# Finding the square that refutes an approximate density matrix: one empty orbital and four lone pairs of CuCl₂⁻ with its Cu–Cl2 and Cu–Cl3 bonds stretched to 2.80 Å

CuCl₂⁻, linear at the metal, with its Cu–Cl2 and Cu–Cl3 bonds stretched from 2.13 to 2.80 Å. It lies along z. We keep 8 electrons in 5 localized RHF/def2-SVP orbitals, and freeze the other 56. Filled in the mean field: 1 = pz(Cl2), 2 = pz(Cl3), 3 = px(Cl3), 4 = py(Cl3). Empty: 5 = s(Cu).

H = Σ h_pq E_pq + ½ Σ (pq|rs) (E_pq E_rs − δ_qr E_ps), where E_pq = a†_p↑ a_q↑ + a†_p↓ a_q↓. It is defined by these rounded integrals, in units of 10 millihartree, with h_pq = h_qp and (pq|rs) = (qp|rs) = (rs|pq). Any others are zero.
h11 = −130, h22 = −260, h33 = −266, h44 = −266, h55 = −137, h12 = −1, h15 = 3, h25 = 28
(11|11) = 47, (11|22) = 11, (11|33) = 10, (11|44) = 10, (11|55) = 22, (22|22) = 47, (22|33) = 44, (22|44) = 44, (22|55) = 22, (33|33) = 52, (33|44) = 46, (33|55) = 20, (44|44) = 52, (44|55) = 20, (55|55) = 27
(15|15) = 3, (23|23) = 3, (24|24) = 3, (25|25) = 3, (34|34) = 3
(11|15) = 6, (11|25) = 2, (22|15) = −2, (22|25) = −6, (33|15) = −1, (33|25) = −6, (44|15) = −1, (44|25) = −6, (55|15) = −2, (55|25) = 2
(23|35) = −1, (24|45) = −1

Proved bounds are rounded outwards. Means, estimates and other approximate numbers below are rounded one at a time, so a list of them can miss its exact total in the last digit, and one that shows as zero may just be small.

Several common approximations to the lowest energy E of 8 electrons aren't the energy of any state, so they can fall below E. When one does, its one- and two-electron density matrices must give a negative mean to some operator that is really nonnegative. The aim is to find a simple one, a square |A|² = A†A, since the same squares are what a rigorous lower bound would need.

## A trial state

H is small enough to diagonalize numerically, so we use the ground state and its energy to choose a short trial state, allowing up to six configurations and 20 determinants in all. For an upper bound, mix these configurations, where |2↑22↓⟩ means a†_1↑ a†_1↓ a†_2↑ a†_3↑ a†_3↓ a†_4↑ a†_4↓ a†_5↓ acting on the vacuum, and so on:
φ1 = |22220⟩
φ2 = |2↑22↓⟩ − |2↓22↑⟩
φ3 = |02222⟩
φ4 = |↑222↓⟩ − |↓222↑⟩
The determinant |22220⟩ has the energy −2·130 − 2·260 − 2·266 − 2·266 + 47 + 47 + 52 + 52 + 4·11 + 4·10 + 4·10 + 4·44 + 4·44 + 4·46 − 2·3 − 2·3 − 2·3 = −1004. By the Slater–Condon rules, the lower triangle of ⟨φi|H + 1004|φj⟩ is
φ1: 0
φ2: 8, 60
φ3: 3, 0, 84
φ4: 2, 2, −14, 60
Take ψ = 50 φ1 − 6 φ2 − 2 φ3 − 2 φ4. Then ⟨ψ|H + 1004|ψ⟩ = −3128 and ⟨ψ|ψ⟩ = 2584, so E ≤ −1004 − 3128/2584 ≤ −1005.21.

## Three approximations

For each excited configuration φk, let v be its matrix element with φ1, d its diagonal element in the matrix above, and s = ⟨φk|φk⟩. Second-order (Epstein–Nesbet) perturbation theory gives it the amplitude −v/d and lowers the energy by v²/d. Treating the excitations as independent solves each 2 × 2 problem with φ1 exactly, which lowers the energy by √((d/2s)² + v²/s) − d/2s. The coupled electron pair approximation CEPA(0) keeps the couplings between the excitations, and solves Σ_l K_kl t_l = −v_k, with K the excited configurations' block of the matrix above. Each excitation then lowers the energy by −v t. We confine all three methods to these configurations, which we picked from the single and double excitations of φ1 in the ground state.

| configuration | v | d | s | second order | independent | CEPA(0) t | −v t |
| --- | --- | --- | --- | --- | --- | --- | --- |
| φ2 | 8 | 60 | 2 | 1.0667 | 1.0312 | −0.13204 | 1.0563 |
| φ3 | 3 | 84 | 1 | 0.1071 | 0.1070 | −0.04218 | 0.1265 |
| φ4 | 2 | 60 | 2 | 0.0667 | 0.0665 | −0.03877 | 0.0775 |

The energies are about −1005.24 from second-order perturbation theory, −1005.20 from independent excitations and −1005.26 from CEPA(0). Diagonalizing gives E ≈ −1005.22 (computed, not proved), so two of them are too low. Consider CEPA(0).

## Its density matrices

The linear equations make ⟨u|H − E₁|u⟩ stationary, for u = φ1 + Σ t φ and E₁ the energy of φ1, and its value is then Σ v t. So the method's energy is Σ w ⟨u|H|u⟩ for these unnormalized vectors u and weights w, with the amplitudes rounded:
u1 = φ1 − 0.132 φ2 − 0.042 φ3 − 0.039 φ4, with w = 1
u2 = φ1, with w = −0.039654
The last weight makes Σ w ⟨u|u⟩ = 1. With these rounded amplitudes, taking the means of all one- and two-electron operators by the same rule gives the energy −1005.26 and the occupations (1.993, 1.965, 2.000, 2.000, 0.041), after rounding. Only φ1 has a negative weight. So a square can be negative only if it is smaller on u1 than on φ1, for their lengths.

## The search

Let P_pp = a_p↓ a_p↑ and P_pq = a_q↓ a_p↑ + a_p↓ a_q↑ remove singlet pairs, let R_pq = (√2 a_q↑ a_p↑, a_q↓ a_p↑ + a_q↑ a_p↓, √2 a_q↓ a_p↓) remove a triplet pair, and let S_pq = ½ a_p† σ a_q, with σ the Pauli matrices. Write P12 for P_pq with p = 1 and q = 2, and so on, and sum a vector's square over its components. Squares of the P and R make up the D condition, those of their adjoints the Q condition, and those of the E and S the G condition. In each of the six types P, R, P†, R†, E and S, start from an operator A that annihilates φ1, and an operator B that takes φ1, or another configuration, to the same place as A takes an excited configuration. The mean of |A + cB|² is least at c = −⟨A†B⟩/⟨B†B⟩, where it is ⟨A†A⟩ − ⟨A†B⟩²/⟨B†B⟩. To find such pairs, compute these means for every A that annihilates φ1 and every B of its type that doesn't, apart from the E_pp and S_pp.

Of the 32 pairs with |⟨A†B⟩| > 0.02 and ⟨B†B⟩ > 0.1, the table has the eight with the largest ⟨A†B⟩²/⟨B†B⟩, taking at most two of each type.

| A | B | ⟨A†A⟩ | ⟨A†B⟩ | ⟨B†B⟩ | least mean |
| --- | --- | --- | --- | --- | --- |
| P15 | P12 | 0.0409 | −0.2640 | 1.9586 | 0.0053 |
| P25 | P22 | 0.0763 | −0.2640 | 0.9652 | 0.0041 |
| R15 | R12 | 0.10454 | −0.79200 | 5.87575 | −0.0022 |
| R35 | R23 | 0.1243 | 0.7920 | 5.8955 | 0.0179 |
| P25† | P55† | 0.0697 | 0.2640 | 0.9603 | −0.0029 |
| E23 | E53 | 0.03485 | 0.26400 | 1.95858 | −0.0007 |
| E24 | E54 | 0.03485 | 0.26400 | 1.95858 | −0.0007 |
| S21 | S51 | 0.0261 | 0.1980 | 1.4667 | −0.0006 |

An operator can take part in several excitations, and then it needs a partner for each. So in each type, take up to ten operators from the leading pairs, and try every set of two to four of them that has an A and a B and is connected by means above 0.02 in size. The best set is the one whose matrix of means ⟨X†Y⟩ has the lowest eigenvalue, after a penalty for each extra operator. Of the 46 sets tried, here is the best in each type, unless it has only two operators, with the lower triangle of its matrix of means.

For removing a singlet pair:
P15: 0.0409
P11: −0.0780, 0.9952
P12: −0.2640, −0.0103, 1.9586
Before rounding, its lowest eigenvalue is about −0.0010.

## A negative square

Among the best sets of each type, the most negative eigenvalue is about −0.0027, and comes from adding a singlet pair. Rounding its eigenvector gives the square
|P25† − 0.27 P55†|²
Its matrix elements ⟨u|·|u⟩ in u1 and u2 are about 0.00004 and 0.07290. With their weights these add up to about −0.00285, and exact arithmetic confirms that the sum is negative. In ψ, which is a real state, the same square has the mean 0.00087.

## Result

So it is proved that no state, pure or mixed, has these density matrices: they break the Q condition. The lowest eigenvalues of the whole D, Q and G matrices, in these operators, are about −0.0022, −0.0030 and −0.0031. Imposing all three conditions and minimizing gives a lower bound of about −1005.22 (computed, not proved), which rules out the approximate energy too, by 0.04.

# The same method for 6 electrons in 5 orbitals of [CH₂=CH···H···CH₂CH=CH₂]⁻ with H1 1.08 Å from C2 and 2.38 Å from C7

The reacting complex [CH₂=CH···H···CH₂CH=CH₂]⁻, with H1 1.08 Å from C2 and 2.38 Å from C7, in a straight line. Bond lengths in Å: C2–C3 1.32. We keep 6 electrons in 5 localized RHF/6-31G orbitals, and freeze the other 34. Filled in the mean field: 1 = sp(C7), 2 = σ(H1–C2), 3 = π(C2–C3). Empty: 4 = π*(C2–C3), 5 = σ*(H1–C2).

H = Σ h_pq E_pq + ½ Σ (pq|rs) (E_pq E_rs − δ_qr E_ps), where E_pq = a†_p↑ a_q↑ + a†_p↓ a_q↓. It is defined by these rounded integrals, in millihartree, with h_pq = h_qp and (pq|rs) = (qp|rs) = (rs|pq). Any others are zero.
h11 = −1350, h22 = −2364, h33 = −1699, h44 = −1501, h55 = −1425, h12 = −17, h15 = −93, h25 = 49, h34 = −237
(11|11) = 517, (11|22) = 228, (11|33) = 151, (11|44) = 156, (11|55) = 264, (22|22) = 698, (22|33) = 369, (22|44) = 419, (22|55) = 638, (33|33) = 447, (33|44) = 461, (33|55) = 346, (44|44) = 503, (44|55) = 391, (55|55) = 643
(12|12) = 3, (15|15) = 21, (23|23) = 18, (24|24) = 30, (25|25) = 154, (34|34) = 137, (35|35) = 10, (45|45) = 17
(11|12) = 8, (11|15) = −50, (11|25) = 42, (11|34) = 20, (22|12) = −10, (22|15) = 54, (22|25) = −9, (22|34) = 115, (33|12) = −11, (33|15) = 27, (33|25) = −68, (33|34) = −11, (44|12) = −14, (44|15) = 32, (44|25) = −87, (44|34) = 13, (55|12) = −1, (55|15) = 51, (55|25) = 34, (55|34) = 103
(12|15) = 1, (12|25) = 19, (12|34) = −5, (13|23) = −2, (13|24) = −2, (13|35) = 1, (13|45) = 2, (14|23) = −2, (14|24) = −3, (14|35) = 2, (14|45) = 2, (15|25) = 1, (15|34) = 11, (23|24) = 22, (23|35) = −11, (23|45) = −15, (24|35) = −14, (24|45) = −20, (25|34) = −35, (35|45) = 13

Several common approximations to the lowest energy E of 6 electrons aren't the energy of any state, so they can fall below E.

## A trial state

H is small enough to diagonalize numerically, so we use the ground state and its energy to choose a short trial state, allowing up to six configurations and 20 determinants in all. For an upper bound, mix these configurations, where |2↑↓↑↓⟩ means a†_1↑ a†_1↓ a†_2↑ a†_3↓ a†_4↑ a†_5↓ acting on the vacuum, and so on:
φ1 = |22200⟩
φ2 = |22020⟩
φ3 = |20202⟩
φ4 = |2↑↓↑↓⟩ − |2↑↓↓↑⟩ − |2↓↑↑↓⟩ + |2↓↑↓↑⟩
φ5 = |20220⟩
φ6 = |↑2↑↓↓⟩ − 2|↑2↓↑↓⟩ + |↑2↓↓↑⟩ + |↓2↑↑↓⟩ − 2|↓2↑↓↑⟩ + |↓2↓↑↑⟩
The determinant |22200⟩ has the energy −2·1350 − 2·2364 − 2·1699 + 517 + 698 + 447 + 4·228 + 4·151 + 4·369 − 2·3 − 2·18 = −6214. By the Slater–Condon rules, the lower triangle of ⟨φi|H + 6214|φj⟩ is
φ1: 0
φ2: 137, 648
φ3: 154, 0, 1855
φ4: 98, 10, 10, 4438
φ5: 30, 18, 17, −32, 1379
φ6: 66, 54, 0, −252, 0, 13902
Take ψ = 200 φ1 − 39 φ2 − 16 φ3 − 4 φ4 − 4 φ5 − φ6. Then ⟨ψ|H + 6214|ψ⟩ = −1773174 and ⟨ψ|ψ⟩ = 41869, so E ≤ −6214 − 1773174/41869 ≤ −6256.3.

## Three approximations

| configuration | v | d | s | second order | independent | CEPA(0) t | −v t |
| --- | --- | --- | --- | --- | --- | --- | --- |
| φ2 | 137 | 648 | 1 | 28.96 | 27.77 | −0.2102 | 28.80 |
| φ3 | 154 | 1855 | 1 | 12.78 | 12.70 | −0.0827 | 12.74 |
| φ4 | 98 | 4438 | 4 | 2.16 | 2.16 | −0.0218 | 2.14 |
| φ5 | 30 | 1379 | 1 | 0.65 | 0.65 | −0.018497 | 0.55 |
| φ6 | 66 | 13902 | 12 | 0.31 | 0.31 | −0.00433 | 0.29 |

The energies are about −6258.9 from second-order perturbation theory, −6257.6 from independent excitations and −6258.5 from CEPA(0). Diagonalizing gives E ≈ −6257.7 (computed, not proved), so two of them are too low. Consider CEPA(0).

## Its density matrices

The linear equations make ⟨u|H − E₁|u⟩ stationary, for u = φ1 + Σ t φ and E₁ the energy of φ1, and its value is then Σ v t. So the method's energy is Σ w ⟨u|H|u⟩ for these unnormalized vectors u and weights w, with the amplitudes rounded:
u1 = φ1 − 0.21 φ2 − 0.083 φ3 − 0.022 φ4 − 0.018 φ5 − 0.004 φ6, with w = 1
u2 = φ1, with w = −0.053441
With these rounded amplitudes, taking the means of all one- and two-electron operators by the same rule gives the energy −6258.5 and the occupations (2.000, 1.984, 1.910, 0.091, 0.016), after rounding. Only φ1 has a negative weight. So a square can be negative only if it is smaller on u1 than on φ1, for their lengths.

## The search

Of the 26 pairs with |⟨A†B⟩| > 0.02 and ⟨B†B⟩ > 0.1, the table has the eight with the largest ⟨A†B⟩²/⟨B†B⟩, taking at most two of each type.

| A | B | ⟨A†A⟩ | ⟨A†B⟩ | ⟨B†B⟩ | least mean |
| --- | --- | --- | --- | --- | --- |
| P44 | P33 | 0.0444 | −0.2100 | 0.9538 | −0.0018 |
| P55 | P22 | 0.0069 | −0.0830 | 0.9909 | −0.0001 |
| P22† | P55† | 0.00721 | −0.08300 | 0.99098 | 0.0003 |
| P33† | P44† | 0.0441 | −0.2100 | 0.9534 | −0.0022 |
| E25 | E52 | 0.0147 | −0.1660 | 1.9825 | 0.0008 |
| E34 | E43 | 0.08946 | −0.42000 | 1.90815 | −0.0030 |
| S25 | S52 | 0.01106 | 0.12450 | 1.48686 | 0.0006 |
| S34 | S43 | 0.0669 | 0.3150 | 1.4309 | −0.0024 |

Of the 55 sets tried, the best in each type has only two operators.

## A negative square

Among the best sets of each type, the most negative eigenvalue is about −0.0029, and comes from moving an electron. Rounding its eigenvector gives the square
|E34 + 0.22 E43|²
Its matrix elements ⟨u|·|u⟩ in u1 and u2 are about 0.00218 and 0.09680. With their weights these add up to about −0.00299, and exact arithmetic confirms that the sum is negative. In ψ, which is a real state, the same square has the mean 0.00304.

## Result

So it is proved that no state, pure or mixed, has these density matrices: they break the G condition. The lowest eigenvalues of the whole D, Q and G matrices, in these operators, are about −0.0020, −0.0021 and −0.0039. Imposing all three conditions and minimizing gives a lower bound of about −6259.6 (computed, not proved), which is 1.1 below the approximate energy. So these squares rule out the method's density matrices, but this bound doesn't rule out its energy.

# The same method for 6 electrons in 5 orbitals of [CH₂=CH···H···CH₂CH=CH₂]⁻ with H1 1.12 Å from C2 and 1.79 Å from C7

The reacting complex [CH₂=CH···H···CH₂CH=CH₂]⁻, with H1 1.12 Å from C2 and 1.79 Å from C7, in a straight line. Bond lengths in Å: C2–C3 1.32. We keep 6 electrons in 5 localized RHF/6-31G orbitals, and freeze the other 34. Filled in the mean field: 1 = sp(C7), 2 = σ(H1–C2), 3 = π(C2–C3). Empty: 4 = π*(C2–C3), 5 = σ*(H1–C2).

H = Σ h_pq E_pq + ½ Σ (pq|rs) (E_pq E_rs − δ_qr E_ps), where E_pq = a†_p↑ a_q↑ + a†_p↓ a_q↓. It is defined by these rounded integrals, in millihartree, with h_pq = h_qp and (pq|rs) = (qp|rs) = (rs|pq). Any others are zero.
h11 = −1568, h22 = −2405, h33 = −1718, h44 = −1543, h55 = −1460, h12 = −101, h15 = −146, h25 = 13, h34 = −247
(11|11) = 535, (11|22) = 288, (11|33) = 176, (11|44) = 187, (11|55) = 358, (22|22) = 688, (22|33) = 367, (22|44) = 427, (22|55) = 622, (33|33) = 447, (33|44) = 459, (33|55) = 330, (44|44) = 504, (44|55) = 381, (55|55) = 644
(12|12) = 9, (14|14) = 1, (15|15) = 47, (23|23) = 18, (24|24) = 32, (25|25) = 147, (34|34) = 135, (35|35) = 8, (45|45) = 16
(11|12) = 14, (11|15) = −59, (11|25) = 64, (11|34) = 28, (22|12) = 4, (22|15) = 82, (22|25) = −15, (22|34) = 115, (33|12) = −10, (33|15) = 37, (33|25) = −64, (33|34) = −16, (44|12) = −14, (44|15) = 46, (44|25) = −86, (44|34) = 18, (55|12) = 19, (55|15) = 70, (55|25) = 51, (55|34) = 98
(12|15) = 7, (12|25) = 32, (12|34) = −5, (13|23) = −2, (13|24) = −3, (13|35) = 2, (13|45) = 2, (14|23) = −3, (14|24) = −4, (14|35) = 2, (14|45) = 3, (15|25) = 5, (15|34) = 16, (23|24) = 23, (23|35) = −10, (23|45) = −14, (24|35) = −14, (24|45) = −20, (25|34) = −34, (35|45) = 11

Several common approximations to the lowest energy E of 6 electrons aren't the energy of any state, so they can fall below E.

## A trial state

H is small enough to diagonalize numerically, so we use the ground state and its energy to choose a short trial state, allowing up to six configurations and 20 determinants in all. For an upper bound, mix these configurations, where |2↑↓↑↓⟩ means a†_1↑ a†_1↓ a†_2↑ a†_3↓ a†_4↑ a†_5↓ acting on the vacuum, and so on:
φ1 = |22200⟩
φ2 = |22020⟩
φ3 = |20202⟩
φ4 = |2↑↓↑↓⟩ − |2↑↓↓↑⟩ − |2↓↑↑↓⟩ + |2↓↑↓↑⟩
φ5 = |02202⟩
φ6 = |20220⟩
The determinant |22200⟩ has the energy −2·1568 − 2·2405 − 2·1718 + 535 + 688 + 447 + 4·288 + 4·176 + 4·367 − 2·9 − 2·18 = −6442. By the Slater–Condon rules, the lower triangle of ⟨φi|H + 6442|φj⟩ is
φ1: 0
φ2: 135, 661
φ3: 147, 0, 1922
φ4: 96, 12, 12, 4540
φ5: 47, 0, 9, 0, 1985
φ6: 32, 18, 16, −28, 0, 1286
Take ψ = 50 φ1 − 10 φ2 − 4 φ3 − φ4 − φ5 − φ6. Then ⟨ψ|H + 6442|ψ⟩ = −105797 and ⟨ψ|ψ⟩ = 2622, so E ≤ −6442 − 105797/2622 ≤ −6482.3.

## Three approximations

| configuration | v | d | s | second order | independent | CEPA(0) t | −v t |
| --- | --- | --- | --- | --- | --- | --- | --- |
| φ2 | 135 | 661 | 1 | 27.57 | 26.51 | −0.20328 | 27.44 |
| φ3 | 147 | 1922 | 1 | 11.24 | 11.18 | −0.07607 | 11.18 |
| φ4 | 96 | 4540 | 4 | 2.03 | 2.03 | −0.0205 | 1.97 |
| φ5 | 47 | 1985 | 1 | 1.11 | 1.11 | −0.0233 | 1.10 |
| φ6 | 32 | 1286 | 1 | 0.80 | 0.80 | −0.0215 | 0.69 |

The energies are about −6484.8 from second-order perturbation theory, −6483.6 from independent excitations and −6484.4 from CEPA(0). Diagonalizing gives E ≈ −6484.2 (computed, not proved), so two of them are too low. Consider second-order perturbation theory.

## Its density matrices

For u = φ1 + t φk, and E₁ the energy of φ1, ⟨u|H − E₁|u⟩ is 2tv + t²d, which is −v²/d at t = −v/d. So the method's energy is Σ w ⟨u|H|u⟩ for these unnormalized vectors u and weights w, with the amplitudes rounded:
u1 = φ1 − 0.204 φ2, with w = 1
u2 = φ1 − 0.076 φ3, with w = 1
u3 = φ1 − 0.021 φ4, with w = 1
u4 = φ1 − 0.024 φ5, with w = 1
u5 = φ1 − 0.025 φ6, with w = 1
u6 = φ1, with w = −4.050357
With these rounded amplitudes, taking the means of all one- and two-electron operators by the same rule gives the energy −6484.8 and the occupations (1.999, 1.985, 1.915, 0.086, 0.014), after rounding. Only φ1 has a negative weight. So a square can be negative only if it is smaller on the other vectors, taken together, than on φ1, for their lengths.

## The search

Of the 26 pairs with |⟨A†B⟩| > 0.02 and ⟨B†B⟩ > 0.1, the table has the eight with the largest ⟨A†B⟩²/⟨B†B⟩, taking at most two of each type.

| A | B | ⟨A†A⟩ | ⟨A†B⟩ | ⟨B†B⟩ | least mean |
| --- | --- | --- | --- | --- | --- |
| P44 | P33 | 0.0422 | −0.2040 | 0.9566 | −0.0013 |
| P55 | P22 | 0.00635 | −0.07600 | 0.99184 | 0.0005 |
| P22† | P55† | 0.0064 | −0.0760 | 0.9919 | 0.0006 |
| P33† | P44† | 0.0416 | −0.2040 | 0.9560 | −0.0019 |
| E25 | E52 | 0.0124 | −0.1520 | 1.9834 | 0.0008 |
| E34 | E43 | 0.0841 | −0.4080 | 1.9129 | −0.0029 |
| S25 | S52 | 0.0093 | 0.1140 | 1.4875 | 0.0006 |
| S34 | S43 | 0.0631 | 0.3060 | 1.4347 | −0.0022 |

Of the 52 sets tried, here is the best in each type, unless it has only two operators, with the lower triangle of its matrix of means.

For removing a singlet pair:
P44: 0.0422
P55: 0.0000, 0.0064
P22: −0.0250, −0.0760, 0.9918
P33: −0.2040, 0.0000, 0.0000, 0.9566
Before rounding, its lowest eigenvalue is about −0.0028.

For adding a singlet pair:
P22†: 0.0064
P33†: 0.0000, 0.0416
P44†: −0.0250, −0.2040, 0.9560
P55†: −0.0760, 0.0000, 0.0000, 0.9919
Before rounding, its lowest eigenvalue is about −0.0062.

For moving an electron:
E25: 0.0124
E34: 0.0000, 0.0841
E43: 0.0420, −0.4080, 1.9129
E52: −0.1520, 0.0420, 0.0000, 1.9834
Before rounding, its lowest eigenvalue is about −0.0138.

For moving an electron with a spin matrix:
S25: 0.0093
S34: 0.0000, 0.0631
S43: −0.0315, 0.3060, 1.4347
S52: 0.1140, −0.0315, 0.0000, 1.4875
Before rounding, its lowest eigenvalue is about −0.0104.

## A negative square

Among the best sets of each type, the most negative eigenvalue is about −0.0138, and comes from moving an electron. Rounding its eigenvector gives the square
|−0.88 E25 + E34 + 0.23 E43 − 0.09 E52|²
Its matrix elements ⟨u|·|u⟩ in u1, u2, u3, u4, u5 and u6 are about 0.018226, 0.107480, 0.099057, 0.122061, 0.122000 and 0.122000. With their weights these add up to about −0.02532, and exact arithmetic confirms that the sum is negative. In ψ, which is a real state, the same square has the mean 0.00209.

## Result

So it is proved that no state, pure or mixed, has these density matrices: they break the G condition. The lowest eigenvalues of the whole D, Q and G matrices, in these operators, are about −0.0030, −0.0064 and −0.0138. Imposing all three conditions and minimizing gives a lower bound of about −6486.7 (computed, not proved), which is 1.9 below the approximate energy. So these squares rule out the method's density matrices, but this bound doesn't rule out its energy.

# The same method for 6 electrons in 5 orbitals of [CH₂=CH···H···CH₂CH=CH₂]⁻ with H1 1.20 Å from C2 and 1.49 Å from C7

The reacting complex [CH₂=CH···H···CH₂CH=CH₂]⁻, with H1 1.20 Å from C2 and 1.49 Å from C7, in a straight line. Bond lengths in Å: C2–C3 1.32. We keep 6 electrons in 5 localized RHF/6-31G orbitals, and freeze the other 34. Filled in the mean field: 1 = sp(C7), 2 = σ(H1–C2), 3 = π(C2–C3). Empty: 4 = π*(C2–C3), 5 = σ*(C2–H1–C7).

H = Σ h_pq E_pq + ½ Σ (pq|rs) (E_pq E_rs − δ_qr E_ps), where E_pq = a†_p↑ a_q↑ + a†_p↓ a_q↓. It is defined by these rounded integrals, in millihartree, with h_pq = h_qp and (pq|rs) = (qp|rs) = (rs|pq). Any others are zero.
h11 = −1739, h22 = −2366, h33 = −1716, h44 = −1560, h55 = −1452, h12 = −185, h15 = 183, h25 = −6, h34 = −249
(11|11) = 558, (11|22) = 322, (11|33) = 190, (11|44) = 205, (11|55) = 435, (22|22) = 664, (22|33) = 365, (22|44) = 433, (22|55) = 586, (33|33) = 446, (33|44) = 456, (33|55) = 310, (44|44) = 505, (44|55) = 363, (55|55) = 643
(12|12) = 15, (14|14) = 1, (15|15) = 75, (23|23) = 18, (24|24) = 35, (25|25) = 132, (34|34) = 133, (35|35) = 7, (45|45) = 14
(11|12) = 21, (11|15) = 55, (11|25) = −81, (11|34) = 33, (22|12) = 20, (22|15) = −97, (22|25) = 33, (22|34) = 114, (33|12) = −6, (33|15) = −41, (33|25) = 62, (33|34) = −20, (44|12) = −9, (44|15) = −51, (44|25) = 86, (44|34) = 22, (55|12) = 42, (55|15) = −80, (55|25) = −64, (55|34) = 89
(12|15) = −19, (12|25) = −36, (12|34) = −3, (13|14) = 1, (13|23) = −2, (13|24) = −3, (13|35) = −2, (13|45) = −2, (14|23) = −3, (14|24) = −4, (14|35) = −2, (14|45) = −3, (15|25) = 10, (15|34) = −17, (23|24) = 24, (23|35) = 9, (23|45) = 13, (24|35) = 13, (24|45) = 19, (25|34) = 33, (35|45) = 9

Several common approximations to the lowest energy E of 6 electrons aren't the energy of any state, so they can fall below E.

## A trial state

H is small enough to diagonalize numerically, so we use the ground state and its energy to choose a short trial state, allowing up to six configurations and 20 determinants in all. For an upper bound, mix these configurations, where |2↑↓↑↓⟩ means a†_1↑ a†_1↓ a†_2↑ a†_3↓ a†_4↑ a†_5↓ acting on the vacuum, and so on:
φ1 = |22200⟩
φ2 = |22020⟩
φ3 = |20202⟩
φ4 = |02202⟩
φ5 = |2↑↑↓↓⟩ − 2|2↑↓↑↓⟩ + |2↑↓↓↑⟩ + |2↓↑↑↓⟩ − 2|2↓↑↓↑⟩ + |2↓↓↑↑⟩
φ6 = |20220⟩
The determinant |22200⟩ has the energy −2·1739 − 2·2366 − 2·1716 + 558 + 664 + 446 + 4·322 + 4·190 + 4·365 − 2·15 − 2·18 = −6532. By the Slater–Condon rules, the lower triangle of ⟨φi|H + 6532|φj⟩ is
φ1: 0
φ2: 133, 667
φ3: 132, 0, 1941
φ4: 75, 0, 15, 1947
φ5: 198, 120, 120, 0, 16206
φ6: 35, 18, 14, 0, −78, 1147
Take ψ = 100 φ1 − 19 φ2 − 7 φ3 − 4 φ4 − φ5 − 3 φ6. Then ⟨ψ|H + 6532|ψ⟩ = −407971 and ⟨ψ|ψ⟩ = 10447, so E ≤ −6532 − 407971/10447 ≤ −6571.0.

## Three approximations

| configuration | v | d | s | second order | independent | CEPA(0) t | −v t |
| --- | --- | --- | --- | --- | --- | --- | --- |
| φ2 | 133 | 667 | 1 | 26.52 | 25.54 | −0.1968 | 26.17 |
| φ3 | 132 | 1941 | 1 | 8.98 | 8.94 | −0.0669 | 8.83 |
| φ4 | 75 | 1947 | 1 | 2.89 | 2.88 | −0.038 | 2.85 |
| φ5 | 198 | 16206 | 12 | 2.42 | 2.41 | −0.0104 | 2.06 |
| φ6 | 35 | 1147 | 1 | 1.07 | 1.07 | −0.0273 | 0.96 |

The energies are about −6573.9 from second-order perturbation theory, −6572.8 from independent excitations and −6572.9 from CEPA(0). Diagonalizing gives E ≈ −6573.2 (computed, not proved), so one of them is too low. Consider second-order perturbation theory.

## Its density matrices

For u = φ1 + t φk, and E₁ the energy of φ1, ⟨u|H − E₁|u⟩ is 2tv + t²d, which is −v²/d at t = −v/d. So the method's energy is Σ w ⟨u|H|u⟩ for these unnormalized vectors u and weights w, with the amplitudes rounded:
u1 = φ1 − 0.199 φ2, with w = 1
u2 = φ1 − 0.068 φ3, with w = 1
u3 = φ1 − 0.039 φ4, with w = 1
u4 = φ1 − 0.012 φ5, with w = 1
u5 = φ1 − 0.031 φ6, with w = 1
u6 = φ1, with w = −4.048435
With these rounded amplitudes, taking the means of all one- and two-electron operators by the same rule gives the energy −6573.9 and the occupations (1.997, 1.987, 1.919, 0.083, 0.014), after rounding. Only φ1 has a negative weight. So a square can be negative only if it is smaller on the other vectors, taken together, than on φ1, for their lengths.

## The search

Of the 24 pairs with |⟨A†B⟩| > 0.02 and ⟨B†B⟩ > 0.1, the table has the eight with the largest ⟨A†B⟩²/⟨B†B⟩, taking at most two of each type.

| A | B | ⟨A†A⟩ | ⟨A†B⟩ | ⟨B†B⟩ | least mean |
| --- | --- | --- | --- | --- | --- |
| P44 | P33 | 0.0406 | −0.1990 | 0.9587 | −0.0007 |
| P55 | P22 | 0.00615 | −0.06800 | 0.99269 | 0.0015 |
| P22† | P55† | 0.0056 | −0.0680 | 0.9921 | 0.0009 |
| P33† | P44† | 0.03960 | −0.19900 | 0.95771 | −0.0017 |
| E25 | E52 | 0.0118 | −0.1360 | 1.9849 | 0.0025 |
| E34 | E43 | 0.0818 | −0.3980 | 1.9180 | −0.0008 |
| S25 | S52 | 0.0072 | 0.1020 | 1.4870 | 0.0002 |
| S34 | S43 | 0.0596 | 0.2985 | 1.4368 | −0.0024 |

Of the 42 sets tried, here is the best in each type, unless it has only two operators, with the lower triangle of its matrix of means.

For removing a singlet pair:
P44: 0.0406
P55: 0.0000, 0.0061
P22: −0.0310, −0.0680, 0.9927
P33: −0.1990, 0.0000, 0.0000, 0.9587
Before rounding, its lowest eigenvalue is about −0.0027.

For adding a singlet pair:
P22†: 0.0056
P33†: 0.0000, 0.0396
P44†: −0.0310, −0.1990, 0.9577
P55†: −0.0680, 0.0000, 0.0000, 0.9921
Before rounding, its lowest eigenvalue is about −0.0072.

For moving an electron:
E25: 0.0118
E34: 0.0000, 0.0818
E43: −0.0720, −0.3980, 1.9180
E52: −0.1360, −0.0720, 0.0000, 1.9849
Before rounding, its lowest eigenvalue is about −0.0210.

## A negative square

Among the best sets of each type, the most negative eigenvalue is about −0.0210, and comes from moving an electron. Rounding its eigenvector gives the square
|0.94 E25 + E34 + 0.24 E43 + 0.1 E52|²
Its matrix elements ⟨u|·|u⟩ in u1, u2, u3, u4, u5 and u6 are about 0.02415, 0.11834, 0.13538, 0.09337, 0.13520 and 0.13520. With their weights these add up to about −0.04091, and exact arithmetic confirms that the sum is negative. In ψ, which is a real state, the same square has the mean 0.00318.

## Result

So it is proved that no state, pure or mixed, has these density matrices: they break the G condition. The lowest eigenvalues of the whole D, Q and G matrices, in these operators, are about −0.0031, −0.0076 and −0.0210. Imposing all three conditions and minimizing gives a lower bound of about −6576.1 (computed, not proved), which is 2.2 below the approximate energy. So these squares rule out the method's density matrices, but this bound doesn't rule out its energy.